When does the truncated Coulomb potential first bind in the d wave? Pointwise and averaged bounds

Take H = −∇² − g v(r) (ħ = 1, mass ½) in the continuum in three dimensions, with v(r) = 1/r for r < 1 and v = 0 beyond. Bound states with ℓ = 2 appear at g = g₁, g₂, …. Write the radial function at zero energy as r²f, and bound g₁ by iterating from f₀ = 1 − 5r/6. Compare the start 1 − 5r²/7, and the case of ℓ = 3.

Bounds are rounded outwards (lower ones down, upper ones up), and Temple's parameter ρ is rounded down. Errors and gaps come from the printed numbers.

Let h = Gf be the bounded solution of −h″ − 6h′/r = v f on r ≤ 1 with h′(1) = −5h(1), which joins on to the radial function 1/r³ outside. G has a positive kernel and eigenvalues 1/gⱼ, so g₁ lies between the extremes of f/Gf for any positive f (Collatz–Wielandt). Put fₙ₊₁ = Gfₙ.

v f₀ = 1/r − 5/6
f₁ = 7/60 − r/6 + 5r²/84
f₀/f₁ has its minimum 1/(7/60) = 60/7 ≈ 8.5714 at r = 0, and has its maximum (1/6)/(1/105) = 35/2 = 17.5 at r = 1. Indeed f₀ − (60/7)f₁ = 25r(7 − 6r)/294 ≥ 0.
v f₁ = 7/(60r) − 1/6 + 5r/84
f₂ = 67/6300 − 7r/360 + r²/84 − 5r³/2016
f₁/f₂ has its minimum (7/60)/(67/6300) = 735/67 ≈ 10.970 at r = 0, and has its maximum (1/105)/(31/50400) = 480/31 ≈ 15.484 at r = 1.
v f₂ = 67/(6300r) − 7/360 + r/84 − 5r²/2016
f₃ = 859/1008000 − 67r/37800 + r²/720 − r³/2016 + 5r⁴/72576
f₂/f₃ has its minimum (67/6300)/(859/1008000) = 10720/859 ≈ 12.480 at r = 0, and has its maximum (31/50400)/(47/1134000) = 1395/94 ≈ 14.840 at r = 1. Then f₄ is found in the same way, but not written out.

G is symmetric, so aᵢ₊ⱼ = ∫₀¹ r⁶ v fᵢ fⱼ dr depends only on i + j, and each aₖ/aₖ₊₁ is a Rayleigh quotient above g₁.
a₀ = 1/6 − 5/21 + 25/288 = 31/2016 ≈ 0.01537698
a₁ = 7/360 − 19/504 + 25/1008 − 25/4536 = 47/45360 ≈ 0.001036155, a₀/a₁ = 1395/94 ≈ 14.84043
a₂ = 67/37800 − 107/26460 + 85/24192 − 25/18144 + 5/24192 = 451/6350400 ≈ 0.00007101915, a₁/a₂ = 6580/451 ≈ 14.58980
a₃ = 859/6048000 − 143/403200 + 13/36288 − 5/27216 + 1/20736 − 25/4790016 = 367/74844000 ≈ 4.903533×10⁻⁶, a₂/a₃ = 74415/5138 ≈ 14.48326
a₄ ≈ 3.396758×10⁻⁷, a₃/a₄ = 4932480/341681 ≈ 14.43592

Temple's inequality needs a number ρ ≤ g₂. Here Tr G = ∫₀¹ r v dr/5 = 1/5 = 0.2, so g₁ ≤ a₁/a₂ ≤ 14.59 gives g₂ ≥ 1/(1/5 − 1/14.59) ≥ 7.6, which is no use, being below g₁. Likewise Tr G² = 1/150 ≈ 0.0066667 gives g₂ ≥ 22.5. With ρ = 22.5, g₁ ≥ (ρaₖ₊₁ − aₖ)/(ρaₖ₊₂ − aₖ₊₁) if the numerator is positive, and k = 0 gives about 0.00793651/0.000561776. The row for fₙ gives the extremes of fₙ₋₁/fₙ, and then Temple's lower and Rayleigh's upper bound from the unrounded moments up to a₂ₙ, each pair with its relative gap.

iterate | least ratio | greatest | gap/g₁ | Temple | Rayleigh | gap/g₁
f₁ | 8.5 | 17.5 | 63% | 14.12 | 14.59 | 3.3%
f₂ | 10.9 | 15.5 | 32% | 14.351 | 14.436 | 0.59%
f₃ | 12.4 | 14.85 | 17% | 14.3867 | 14.4045 | 0.12%
f₄ | 13.3 | 14.59 | 9.0% | 14.3938 | 14.3977 | 0.027%

A validated node count gives 14.39573 < g₁ < 14.39574, and g₂ ≈ 30.61. Measured from the middle of that interval, the last step divided the least ratio's error by 1.8 and Rayleigh's by 4.5. Knowing g₂ ≥ 30.6 would raise Temple's bound at f₂ to 14.3936, and cut its error from 0.31% to 0.015%.

Starting instead from f₀ = 1 − 5r²/7:
v f₀ = 1/r − 5r/7
f₁ = 16/105 − r/6 + 5r³/168
f₀/f₁ has its minimum 1/(16/105) = 105/16 = 6.5625 at r = 0, and has its maximum (2/7)/(13/840) = 240/13 ≈ 18.462 at r = 1. Indeed f₀ − (105/16)f₁ = 5r(196 − 128r − 35r²)/896 ≥ 0.
v f₁ = 16/(105r) − 1/6 + 5r²/168
f₂ = 257/16800 − 8r/315 + r²/84 − 5r⁴/6048
f₁/f₂ has its minimum (16/105)/(257/16800) = 2560/257 ≈ 9.9611 at r = 0, and has its maximum (13/840)/(37/37800) = 585/37 ≈ 15.811 at r = 1.
a₀ = 1/6 − 5/28 + 5/98 = 23/588 ≈ 0.03911565
a₁ = 8/315 − 1/42 − 2/147 + 25/1512 − 25/12936 = 188/72765 ≈ 0.002583660, a₀/a₁ = 11385/752 ≈ 15.13963
a₂ = 257/100800 − 8/2205 + 23/188160 + 8/3969 − 79/84672 + 25/508032 = 91/518400 ≈ 0.0001755401, a₁/a₂ = 721920/49049 ≈ 14.71834
So a₁/a₂ gives g₁ ≤ 14.72, an error of 2.3% instead of 1.3%, and f₁/f₂ lies between 9.9 and 15.9, a gap of 42% instead of 32%.

For ℓ = 3, the radial function is r³f, −h″ − 8h′/r = v f with h′(1) = −7h(1), and aᵢ₊ⱼ = ∫₀¹ r⁸ v fᵢ fⱼ dr. From f₀ = 1 − 7r/8:
v f₀ = 1/r − 7/8
f₁ = 9/112 − r/8 + 7r²/144
f₀/f₁ has its minimum 1/(9/112) = 112/9 ≈ 12.444 at r = 0, and has its maximum (1/8)/(1/252) = 63/2 = 31.5 at r = 1. Indeed f₀ − (112/9)f₁ = 49r(9 − 8r)/648 ≥ 0.
v f₁ = 9/(112r) − 1/8 + 7r/144
f₂ = 103/21168 − 9r/896 + r²/144 − 7r³/4320
f₁/f₂ has its minimum (9/112)/(103/21168) = 1701/103 ≈ 16.515 at r = 0, and has its maximum (1/252)/(41/282240) = 1120/41 ≈ 27.317 at r = 1.
a₀ = 1/8 − 7/36 + 49/640 = 41/5760 ≈ 0.007118056
a₁ = 9/896 − 25/1152 + 91/5760 − 49/12672 = 61/221760 ≈ 0.0002750722, a₀/a₁ = 3157/122 ≈ 25.87705
a₂ = 103/169344 − 173/108864 + 29/18432 − 133/190080 + 49/414720 = 14603/1341204480 ≈ 0.00001088797, a₁/a₂ = 368928/14603 ≈ 25.26385
a₃ = 26603/61024803840 ≈ 4.359375×10⁻⁷, a₂/a₃ = 1328873/53206 ≈ 24.97600
a₄ ≈ 1.755429×10⁻⁸, a₃/a₄ = 29795360/1199797 ≈ 24.83367
Tr G³ = 1/12348 ≈ 0.000080985 and g₁ ≤ a₁/a₂ ≤ 25.27 allow ρ = 37.4. Temple's quotient at f₂ is about (5.41609×10⁻⁶)/(2.20593×10⁻⁷), so the moments give 24.55 ≤ g₁ ≤ 24.84, while f₁/f₂ lies between 16.5 and 27.4. These gaps are 1.2% and 44% of the node count's g₁ ≈ 24.68.